Quantum free energy of scalar vibrations on the stacked checkerboard lattice with two types of bond at T = 1/10

The infinite stacked checkerboard lattice has sites A and B in each cell (r₁,r₂,r₃). With a bare letter meaning cell 0, the bonds of type 1 are the translates of A–A(1,0,0), A–B, A–B(1,0,0), A–B(0,−1,0), A–B(1,−1,0) and B–B(0,1,0); those of type 2 are the translates of A–A(0,0,1) and B–B(0,0,1). Each site has one displacement u, with mass 2 on A and 1 on B. Bonds have energy ½κ(u − u′)², with κ = 1 on type 1 and 2 on type 2. With ħ and Boltzmann's constant 1, bound W, the excess of the quantum over the classical free energy per mode.

Bounds are rounded outwards (lower ones down, upper ones up), and the gaps between them come from the printed numbers.

W is the mean of g = T ln(sinh y/y), y = 5√x, over the eigenvalues x = ω² of D, the matrix of force constants with each row divided by the mass of its site. As a sum of T ln(1 + x/ν²) over Matsubara frequencies ν, g(x) has derivatives of alternating sign. The absolute entries of D map the site weights (1, 4) to (16, 68), at most 17 times as much, so x ≤ 17.

Site A has two springs of 2 to mass 2, two springs of 1 to mass 2 and four springs of 1 to mass 1, so Dᵢᵢ = 5 and (D²)ᵢᵢ = 5² + 2×1 + 2×1/4 + 4×1/2 = 59/2.
Site B has two springs of 2 to mass 1, four springs of 1 to mass 2 and two springs of 1 to mass 1, so Dᵢᵢ = 10 and (D²)ᵢᵢ = 10² + 2×4 + 4×1/2 + 2×1 = 112.

For k = 0, 1, …, the moments mₖ = ⟨xᵏ⟩ begin 1, 15/2, 283/4, 3087/4, 147875/16, 1881165/16, 49821167/32, 678340791/32. The means of (17 − x)xᵏ begin 19/2, 227/4, 431, 62041/16, 316355/8, 14138443/32.

A Gauss, Radau or Lobatto rule replaces the spectrum by a few weighted nodes with the same moments up to order K, fixing none, one or both ends of x's range as nodes. The others are the roots of a polynomial that is orthogonal under the weight which vanishes at those ends. The rule integrates a Hermite interpolant of g, whose remainder has one sign, so rules with a node at 0 give lower bounds and the others upper bounds.
K = 1: Lobatto gives (19/34) g(0) + (15/34) g(17), so W ≥ 0.745.
   Gauss gives g(15/2), so W ≤ 1.039.
K = 2: Radau gives (58/283) g(0) + (225/283) g(283/30), so W ≥ 0.948.
   Radau gives (361/419) g(227/38) + (58/419) g(17) ≈ 0.778 + 0.234, so W ≤ 1.012.
K = 3: Lobatto gives 0.1193 g(0) + 0.79448 g(1724/227) + 0.086245 g(17) ≈ 0 + 0.83126 + 0.14572, so W ≥ 0.976.
   Gauss, from the roots of 232x² − 3858x + 12521, gives 0.60460 g(4.4206) + 0.3954 g(12.21) ≈ 0.4514 + 0.5503, so W ≤ 1.002.
K = 4: Radau, from the roots of 50084x² − 941766x + 3730349, gives 0.05644 g(0) + 0.6556 g(5.672) + 0.2880 g(13.13) ≈ 0 + 0.5728 + 0.4184, so W ≥ 0.9912.
   Radau, from the roots of 55932x² − 792166x + 2194603, gives 0.47975 g(3.7784) + 0.477212 g(10.3847) + 0.04304 g(17) ≈ 0.32392 + 0.60319 + 0.07272, so W ≤ 0.9999.
K = 5: Lobatto, from the roots of x² − 16.7076x + 58.5621, gives 0.03936 g(0) + 0.5798 g(5.004) + 0.35405 g(11.704) + 0.026762 g(17) ≈ 0 + 0.46831 + 0.48055 + 0.04522, so W ≥ 0.9940.
   Gauss, from the roots of 1684376x³ − 41075676x² + 281822924x − 507485031, gives 0.28833 g(2.8380) + 0.512335 g(7.62442) + 0.19933 g(13.924) ≈ 0.16144 + 0.53733 + 0.29975, so W ≤ 0.9986.

Gaps are relative to the last row's midpoint, W ≈ 0.998, and some odd K are skipped.
K | W ≥ | W ≤ | gap/W
6 | 0.9961 | 0.9982 | 0.21%
7 | 0.9967 | 0.9980 | 0.13%
8 | 0.99724 | 0.99784 | 0.060%
10 | 0.99751 | 0.99773 | 0.022%
12 | 0.997603 | 0.997685 | 0.0082%
14 | 0.997634 | 0.997669 | 0.0035%
16 | 0.997647 | 0.997662 | 0.0015%
These rules and 16 exact moments took 0.1 s. The Wigner–Kirkwood series begins 25/8 − 7075/288 + 30625/72 − 66015625/6912 ≈ −9147, with growing terms. Over a range of T, K = 8 gives:
T | W ≥ | W ≤
2/5 | 0.580325 | 0.580328
1/5 | 0.81311 | 0.81323
1/10 | 0.99724 | 0.99784
1/20 | 1.1235 | 1.1248
1/40 | 1.2038 | 1.2056

Doubling the mass of every B changes the moments to 1, 5, 57/2, 176, 9193/8, …, and K = 16 then gives 0.788113 ≤ W′ ≤ 0.788116. The reduced isotopic partition-function ratio r per B has ln r = 2(W − W′)/T, so 4.19062 ≤ ln r ≤ 4.19098, where Bigeleisen and Mayer's first-order formula gives 20.8.